A massless particle in a sum of two powers: local-energy bounds for a nonlocal operator

In the continuum in three dimensions (ħ = c = 1), H = |p| + V(r), where |p| = √(−∇²) and V = r + 4√r. Bound the lowest level E for ℓ = 0, ℓ = 1 and ℓ = 3. Gaps are relative to the kinetic energy.

Bounds are rounded outwards (lower ones down, upper ones up). Gaps come from the printed numbers.

Dividing out r^ℓ turns each sector into the radial problem in D = 3 + 2ℓ dimensions. The kernel of |p| is negative off the diagonal, so Barta's inequality survives: E ≥ inf L, with L = V + (|p|ψ)/ψ, for any positive ψ. Take ψ = z^h Q(z), with z = a²/(a² + r²), h = (D + 1)/2 and a polynomial Q. Since z^h is the Poisson kernel, |p| acts on it by a derivative in a, and further derivatives give |p|z^(h+j) = z^h Tⱼ(z)/a, with T₀ = 2hz − 1 and Tⱼ₊₁ = Tⱼ + [Tⱼ/2 − (1 − z)(hTⱼ + zTⱼ′)]/(h + j). For each number of terms, a is chosen anew and linear programs choose Q, which is rounded to integers, and interval arithmetic proves each infimum. The tables show L at a few radii, the Ritz upper bound from the same functions, and the gap between the two bounds.

For ℓ = 0, D = 3, and the recursion starts with T₀ = −1 + 4z, T₁ = −1/4 − 2z + 6z², T₂ = −1/8 − z/2 − 3z² + 8z³ and T₃ = −5/64 − z/4 − 3z²/4 − 4z³ + 10z⁴.
- a = 0.6 and Q = 1 give L = V + (−5 + 20z)/3 ≥ 5, tightest at r = 0. This ψ has ⟨|p|⟩ = 5/2 and ⟨V⟩ ≈ 3.2479.
- a = 0.5 and Q = 18 − 27z + 14z² give L = V + (−26 + 238z − 408z² + 224z³)/Q ≥ 5.52, tightest at r ≈ 0.93.
- a = 0.6 and Q = 12 + 131z − 535z² + 913z³ − 750z⁴ + 244z⁵ give L ≥ 5.624, tightest at r ≈ 0.28, 0.57 and 1.1.
- With two or four terms the search removed under 15% of the error, so no bound is listed.
terms | L(0.1) | L(0.3) | L(0.6) | L(1.5) | L(3) | lower | upper | gap | lower bound's time
1 | 6.18 | 6.16 | 5.37 | 5.65 | 8.52 | 5 | 5.748 | 36% | 4 ms
3 | 6.34 | 5.55 | 5.68 | 6.01 | 8.78 | 5.52 | 5.689 | 8.1% | 0.1 s
6 | 6.294 | 5.630 | 5.629 | 5.778 | 7.988 | 5.624 | 5.6745 | 2.4% | 0.3 s
With up to eight terms Ritz reaches 5.6742, which leaves a gap of 2.4% of the kinetic energy, itself about 2.09.

For ℓ = 1, D = 5, and the recursion starts with T₀ = −1 + 6z, T₁ = −1/6 − 2z + 8z², T₂ = −1/16 − 3z/8 − 3z² + 10z³ and T₃ = −1/32 − 3z/20 − 3z²/5 − 4z³ + 12z⁴.
- a = 0.8 and Q = 1 give L = V + (−5 + 30z)/4 ≥ 6.25, tightest at r = 0. This ψ has ⟨|p|⟩ = 25/8 and ⟨V⟩ ≈ 4.0447.
- a = 0.8 and Q = 2 + z give L = V + (−65 + 300z + 240z²)/(24Q) ≥ 6.48, tightest at r ≈ 1.2.
- a = 0.8 and Q = 5 − 8z + 5z² give L = V + (−955 + 10590z − 18960z² + 12000z³)/(192Q) ≥ 6.91, tightest at r ≈ 0.71.
- a = 0.8 and Q = 25 − 6z − 41z² + 35z³ give L = V + (−3605 + 27540z + 8640z² − 88000z³ + 67200z⁴)/(128Q) ≥ 7.01, tightest at r ≈ 0.54 and 1.1.
- a = 0.8 and Q = 8 + 371z − 1423z² + 2339z³ − 1859z⁴ + 587z⁵ give L ≥ 7.07, tightest at r ≈ 0.40 and 0.71.
terms | L(0.15) | L(0.5) | L(1) | L(2) | L(5) | lower | upper | gap | lower bound's time
1 | 7.69 | 7.47 | 6.68 | 7.44 | 12.88 | 6.25 | 7.170 | 35% | 3 ms
2 | 8.00 | 7.54 | 6.54 | 7.29 | 12.76 | 6.48 | 7.106 | 24% | 90 ms
3 | 8.15 | 7.07 | 6.98 | 7.89 | 13.18 | 6.91 | 7.106 | 7.4% | 0.1 s
4 | 8.110 | 7.024 | 7.022 | 7.707 | 13.027 | 7.01 | 7.0972 | 3.3% | 0.2 s
6 | 7.812 | 7.084 | 7.087 | 7.344 | 11.411 | 7.07 | 7.0919 | 0.83% | 0.3 s
With up to eight terms Ritz reaches 7.0919, which leaves a gap of 0.83% of the kinetic energy, itself about 2.65.

For ℓ = 3, D = 9, and the recursion starts with T₀ = −1 + 10z, T₁ = −1/10 − 2z + 12z², T₂ = −1/40 − z/4 − 3z² + 14z³ and T₃ = −1/112 − z/14 − 3z²/7 − 4z³ + 16z⁴.
- a = 1 and Q = 1 give L = V + (−1 + 10z) ≥ 8.46, tightest at r ≈ 1.6. This ψ has ⟨|p|⟩ = 9/2 and ⟨V⟩ ≈ 4.7831.
- a = 1 and Q = 20 − 43z + 27z² give L = V + (−131 + 2234z − 4776z² + 3024z³)/(8Q) ≥ 8.976, tightest at r ≈ 1.5.
- a = 1.2 and Q = 3 + 15z − 38z² + 24z³ give L = V + (−527 + 1090z + 39720z² − 87920z³ + 53760z⁴)/(168Q) ≥ 9.007, tightest at r ≈ 0.85 and 1.5.
- a = 1 and Q = 23 + 58z − 508z² + 1081z³ − 995z⁴ + 347z⁵ give L ≥ 9.024, tightest at r ≈ 0.93 and 1.5.
- With two terms the search removed under 15% of the error, so no bound is listed.
terms | L(0.25) | L(0.8) | L(1.5) | L(3) | L(8) | lower | upper | gap | lower bound's time
1 | 10.66 | 9.48 | 8.48 | 9.93 | 18.47 | 8.46 | 9.284 | 24% | 4 ms
3 | 11.755 | 8.994 | 8.977 | 10.301 | 18.682 | 8.976 | 9.0584 | 2.4% | 0.1 s
4 | 10.454 | 9.013 | 9.008 | 10.155 | 18.443 | 9.007 | 9.0528 | 1.3% | 0.2 s
6 | 11.968 | 9.039 | 9.025 | 10.170 | 18.504 | 9.024 | 9.0518 | 0.81% | 0.4 s
With up to eight terms Ritz reaches 9.0513, which leaves a gap of 0.80% of the kinetic energy, itself about 3.43.

The step from ℓ = 0 to ℓ = 1 is between 1.395 and 1.468.